Lowest level of a double bend of a quantum well with 200 meV barriers

In this cross-section the outer rectangles reach to infinity. The inner columns are 3, 5 and 3 nm wide, and the inner row is 3 nm high.

  1   [2]   3    4    5
  6   [7]  [8]  [9]  10
 11   12   13  [14]  15

Brackets mark the well material, with V = 0 and effective mass m = 0.2. Elsewhere V = 200 meV and m = 0.22. Bound the lowest level E of −∇·c∇ + V in the plane, where c = (38.1/m) meV·nm², and its binding energy below the continuum of the quantum wells. Where is the coarse lower bound's slack?

Bounds, including those on the binding energy, are rounded outwards (lower ones down, upper ones up). Gaps and binding energies come from the printed bounds.

In meV and nm, c = 190.5 in the well and 173.2 outside. Motion along any one column or row costs at least that line's one-dimensional lowest level ε.

line | well widths | ε ≥
column 1, 6, 11 | no well | 200
column 2, 7, 12 | unbounded | 0
column 3, 8, 13 | 3 nm | 70.4
column 4, 9, 14 | unbounded | 0
column 5, 10, 15 | no well | 200
row 1, 2, 3, 4, 5 | 3 nm | 70.4
row 6, 7, 8, 9, 10 | 11 nm | 11
row 11, 12, 13, 14, 15 | 3 nm | 70.4

The outermost lines put the continuum's edge between 70.474 and 70.475. With ε as the potential along the other axis, and the smaller c throughout, the adiabatic bound is E ≥ 46.3 by columns and 46.7 by rows. Hard walls around a 3 nm strip give E ≤ 190.5×π²/9 ≤ 209.0, too high to show binding.

Hersch's method gives each shared border its own number p, and adds p∫ψ² over that border to the energy on one side and −p∫ψ² on the other, which changes nothing in total. Each rectangle then separates into intervals with these Robin coefficients at their ends (c∂ψ/∂n + pψ = 0), and E is at least the lowest rectangle's level. The table gives each interval's two coefficients and its ground state, with rounded constants and coordinates measured within the rectangle, and adds up the exact levels, each rounded down.

rectangle | x ends: ground state | y ends: ground state | level ≥
1 | (open, −155): exp(0.895x) | (−10, open): exp(−0.0577y) | 200 − 138.8 − 0.6 = 60.6
2 | (155, 105): cos(0.574x − 0.96) | (−20, open): exp(−0.105y) | 62.7 − 2.1 = 60.6
3 | (−105, −45): cosh(0.613(5−x) − 0.45) | (−110, open): exp(−0.635y) | 200 − 65.1 − 69.9 = 65.0
4 | (45, 115): cos(0.480x − 0.50) | (−175, open): exp(−1.01y) | 200 + 39.9 − 176.9 = 63.0
5 | (−115, open): exp(−0.664x) | (−100, open): exp(−0.577y) | 200 − 76.4 − 57.8 = 65.8
6 | (open, −165): exp(0.953x) | (100, 10): sin(0.380y + 0.58) | 200 − 157.3 + 24.9 = 67.6
7 | (165, −10): sin(0.347x + 0.38) | (175, 20): sin(0.449y + 0.45) | 22.8 + 38.3 = 61.1
8 | (10, 10): cos(0.142x − 0.35) | (110, 110): cos(0.544y − 0.82) | 3.8 + 56.3 = 60.1
9 | (−10, 165): sin(0.347(3−x) + 0.38) | (20, 175): sin(0.449(3−y) + 0.45) | 22.8 + 38.3 = 61.1
10 | (−165, open): exp(−0.953x) | (10, 100): sin(0.380(3−y) + 0.58) | 200 − 157.3 + 24.9 = 67.6
11 | (open, −115): exp(0.664x) | (open, −100): exp(0.577y) | 200 − 76.4 − 57.8 = 65.8
12 | (115, 45): cos(0.480x − 0.94) | (open, −175): exp(1.01y) | 200 + 39.9 − 176.9 = 63.0
13 | (−45, −105): cosh(0.613x − 0.45) | (open, −110): exp(0.635y) | 200 − 65.1 − 69.9 = 65.0
14 | (105, 155): cos(0.574x − 0.77) | (open, −20): exp(0.105y) | 62.7 − 2.1 = 60.6
15 | (−155, open): exp(−0.895x) | (open, −10): exp(0.0577y) | 200 − 138.8 − 0.6 = 60.6

Hence E ≥ 60.1, set by rectangle 8. Subdividing tightens this. Each row below uses the optimal p on its grid for the lower bound, and Rayleigh–Ritz with piecewise biquadratic functions for the upper one. Those end in exponential tails.

parts per inner side | per open side | numbers p | lower | upper | gap/binding | time
1 | 1 | 22 | 61.06 | 76.19 | 291% | 8 ms
2 | 2 | 104 | 64.40 | 65.88 | 28% | 20 ms
4 | 4 | 448 | 65.01 | 65.32 | 6.0% | 60 ms
8 | 8 | 1856 | 65.202 | 65.277 | 1.4% | 0.4 s
16 | 17 | 8068 | 65.254 | 65.273 | 0.37% | 1.8 s

It binds by 5.201 to 5.221 meV (the table divides by the first), where the adiabatic bound allows 23.8 and the certificate 10.4.

With undivided rectangles, the best p makes all 15 levels equal, and their Lagrange multipliers act as probabilities. On the best trial state the 15 inequalities have a total slack of 65.273 − 61.06 ≈ 4.2. The shares, uncertified, are:

rectangle | multiplier | trial probability | slack
8 | 27.1% | 27.7% | 14.0%
2, 14 (each) | 20.9% | 16.8% | 7.2%
7, 9 (each) | 9.1% | 12.2% | 5.5%
3, 13 (each) | 4.0% | 4.5% | 28.0%
1, 15 (each) | 1.6% | 1.3% | 0.4%
4, 12 (each) | 0.4% | 0.7% | 1.7%
6, 10 (each) | 0.4% | 0.6% | 0.1%
the other two together | 0.1% | 0.1% | 0.2%